Choosing moments to bound the energy of a six-site cluster with eight bonds in the extended Hubbard model

The six sites have one orbital each, and the eight bonds are 1–2–3–4–5, 1–3, 1–5, 1–6 and 3–6. The Hamiltonian is H = −t Σ hᵢⱼ + U Σ nᵢ↑nᵢ↓ + V Σ (nᵢ − 1)(nⱼ − 1), where hᵢⱼ = Σσ (c†ᵢσ cⱼσ + h.c.) hops along a bond. Here t = 1, U = 12 and V = 1.5 on the bonds, so energies are in units of t.

E₀ is the lowest energy of this finite lattice model with seven electrons. Which of nine families of constraints raise a lower bound on it most cheaply?

Bounds are rounded outwards (lower ones down, upper ones up), and in the table of candidates, shares between 1.5% and 2% are rounded down. Unless stated otherwise, gaps and percentages come from the printed numbers.

The one-electron levels are −2.903, −0.806, 0 (twice), 1.709 and 2, so seven free electrons leave an open shell, with three in the two orbitals at 0, at a total of −7.42. With the interaction, the best determinant found, with Sᶻ = 3/2, gives E₀ ≤ 8.9374, and a Lanczos vector of spin 1/2 over 300 determinants gives E₀ ≤ 8.4590. Their difference, 0.4784, serves as the correlation energy.

A ground state chosen with total Sᶻ = ½ makes the matrix ⟨A†B⟩ positive semidefinite for A, B in any list of operators, and has ⟨A†(Σnᵢ − 7)⟩ = ⟨A†(Sᶻ − ½)⟩ = 0, so the least ⟨H⟩ under these conditions is a lower bound. The first list has 1, cᵢσ, nᵢ, nᵢ↑nᵢ↓, cᵢ↑cᵢ↓, the spins Sᵢ and their adjoints. Averaging over the four permutations of the sites that preserve H leaves 91 unknown moments, and the bound is 3.9067. No state has the optimal moments found. They make site 2 empty, single and double with probabilities p₀ = 0.000, p₁ = 0.998 and p₂ = 0.002, for which Cauchy–Schwarz limits √(⟨h₁₂⟩² + ⟨h₂₃⟩²) to √(8p₁)(√p₀ + √p₂) = 0.13, yet they have √(0.917² + 0.917²) = 1.30.

At site 1 the equations of motion are
  [c₁↑, H] = −c₂↑ − c₃↑ − c₅↑ − c₆↑ + 12n₁↓c₁↑ + φc₁↑,
  [n₁↓c₁↑, H] = 12n₁↓c₁↑ + φn₁↓c₁↑ − (n₁↓c₂↑ − S⁻₁c₂↓ + c†₂↓c₁↑c₁↓) − (n₁↓c₃↑ − S⁻₁c₃↓ + c†₃↓c₁↑c₁↓) − (n₁↓c₅↑ − S⁻₁c₅↓ + c†₅↓c₁↑c₁↓) − (n₁↓c₆↑ − S⁻₁c₆↓ + c†₆↓c₁↑c₁↓),
where φ = 1.5(n₂ − 1) + 1.5(n₃ − 1) + 1.5(n₅ − 1) + 1.5(n₆ − 1) is the potential of the other sites.
They suggest some of these nine candidates, each taken together with adjoints, spin-rotated images and i ↔ j:
- Hubbard operators: nᵢ↓cᵢ↑ on the 6 sites
- singlet pairs: cᵢ↑cⱼ↓ − cᵢ↓cⱼ↑ on the 8 bonds
- triplet pairs: cᵢ↑cⱼ↑ on the 8 bonds
- spin-dressed electrons: Sᶻᵢcⱼ↑ + S⁻ᵢcⱼ↓ on the 8 bonds
- pair-dressed holes: c†ⱼ↓cᵢ↑cᵢ↓ on the 8 bonds
- spin-3/2 operators: S⁺ᵢcⱼ↓ on the 8 bonds
- assisted hops: Σσ (nᵢ,−σ − ½)c†ᵢσ cⱼσ on the 8 bonds
- distant hops: c†ᵢσ cₖσ′ on the 7 pairs i, k two bonds apart
- three-site operators: the spin-½ parts of c†cc, one factor per site, on the 12 connected triples

Each round tries every candidate left. The table gives the share of the remaining gap that it closes, and in brackets the moments that it adds. Of those that close at least 2% and a third of the round's largest share, the best per added moment is kept. A row ends when its family is kept. We stop after six rounds. Figures for sets whose bounds aren't printed use unrounded values.

candidate | round 1 | round 2 | round 3 | round 4 | round 5 | round 6
Hubbard operators | 56% (36)
singlet pairs | 31% (28) | 0.3% (22) | 0.1% (20) | 6% (14) | 1.5% (7) | 1% (2)
triplet pairs | 0% (48) | 0% (42) | 1% (42) | 3% (36) | 1% (22) | 0.1% (8)
spin-dressed electrons | <0.1% (139) | 37% (156) | 22% (150)
pair-dressed holes | 31% (110) | 5% (138) | 5% (122) | 14% (177)
spin-3/2 operators | <0.1% (202) | 2% (221) | 5% (215) | 10% (178) | 8% (224) | 5% (214)
assisted hops | 52% (166) | 39% (143)
distant hops | 14% (130) | 4% (120) | 20% (252) | 11% (220) | 11% (182)
three-site operators | 0.2% (876) | 7% (1022) | 12% (1010) | 28% (1107) | 28% (1027) | 36% (901)

round | added | moments | largest block | seconds for the kept set | E₀ ≥ | gap/correlation energy
1 | Hubbard operators | 127 | 8 | 0.06 | 6.4499 | 420%
2 | assisted hops | 270 | 20 | 0.1 | 7.2295 | 257%
3 | spin-dressed electrons | 420 | 20 | 0.3 | 7.5060 | 199%
4 | pair-dressed holes | 597 | 20 | 0.5 | 7.6371 | 172%
5 | distant hops | 779 | 30 | 0.7 | 7.7235 | 154%
6 | three-site operators | 1680 | 42 | 9.4 | 7.9887 | 98%

The spin-dressed electrons work together with the Hubbard operators: they raise the bound by under 0.001 in round 1, but by 0.741 in round 2. Once the Hubbard operators are in, the gain from pair-dressed holes falls from 1.432 to 0.102. Leaving one family out of the final set multiplies its gap by 1.37 (Hubbard operators), 1.98 (assisted hops), 1.55 (spin-dressed electrons), 1.27 (pair-dressed holes), 1.25 (distant hops) and 1.56 (three-site operators).

Here are some uncertified moments of the optima found, beside the symmetry-averaged trial state's. Some spin correlations are left out.

moment | round 1 | round 2 | round 6 | trial state
⟨n₁⟩ | 1.181 | 1.190 | 1.189 | 1.210
⟨n₂⟩ | 1.090 | 1.105 | 1.137 | 1.130
⟨n₄⟩ | 1.229 | 1.205 | 1.173 | 1.159
⟨n₁↑n₁↓⟩ | 0.197 | 0.224 | 0.215 | 0.235
⟨n₂↑n₂↓⟩ | 0.098 | 0.119 | 0.145 | 0.138
⟨n₄↑n₄↓⟩ | 0.241 | 0.227 | 0.189 | 0.171
⟨h₁₂⟩ | 0.646 | 0.646 | 0.538 | 0.498
⟨h₁₃⟩ | 0.539 | 0.397 | 0.366 | 0.316
⟨h₁₅⟩ | 0.668 | 0.896 | 0.726 | 0.870
⟨h₄₅⟩ | 1.037 | 0.843 | 0.620 | 0.374
⟨S₁·S₂⟩ | – | – | −0.113 | −0.035
⟨S₁·S₃⟩ | – | – | 0.015 | 0.048
⟨S₁·S₅⟩ | – | – | −0.249 | −0.417
⟨S₄·S₅⟩ | – | – | −0.230 | 0.045

The mean occupations per one-electron orbital, each rounded on its own, are:

level | round 1 | round 2 | round 6 | trial state
−2.903 | 1.995 | 1.910 | 1.839 | 1.820
−0.806 | 1.772 | 1.688 | 1.534 | 1.514
0.000 | 1.147 | 1.347 | 1.275 | 1.265
1.709 | 0.533 | 0.426 | 0.587 | 0.641
2.000 | 0.406 | 0.281 | 0.490 | 0.495

With the multipliers checked in interval arithmetic, the families kept give 7.9887 ≤ E₀ ≤ 8.4590. For other values of V, here is the bracket with the first list and Hubbard operators, and the share of it that one more family closes.

V | 0 | 3 | 6 | 12
E₀ ≤ | 8.598 | 8.220 | 6.361 | −14.661
E₀ ≥ | 7.311 | 5.473 | 1.978 | −21.301
singlet pairs | 0.2% | 0% | 0% | 4%
triplet pairs | 0% | 0% | 0% | 11%
spin-dressed electrons | 60% | 23% | 2% | 6%
pair-dressed holes | 7% | 4% | 1% | 5%
spin-3/2 operators | 3% | 1% | 1% | 5%
assisted hops | 37% | 27% | 8% | 18%
distant hops | 0.5% | 6% | 22% | 32%
three-site operators | 10% | 5% | 3% | 24%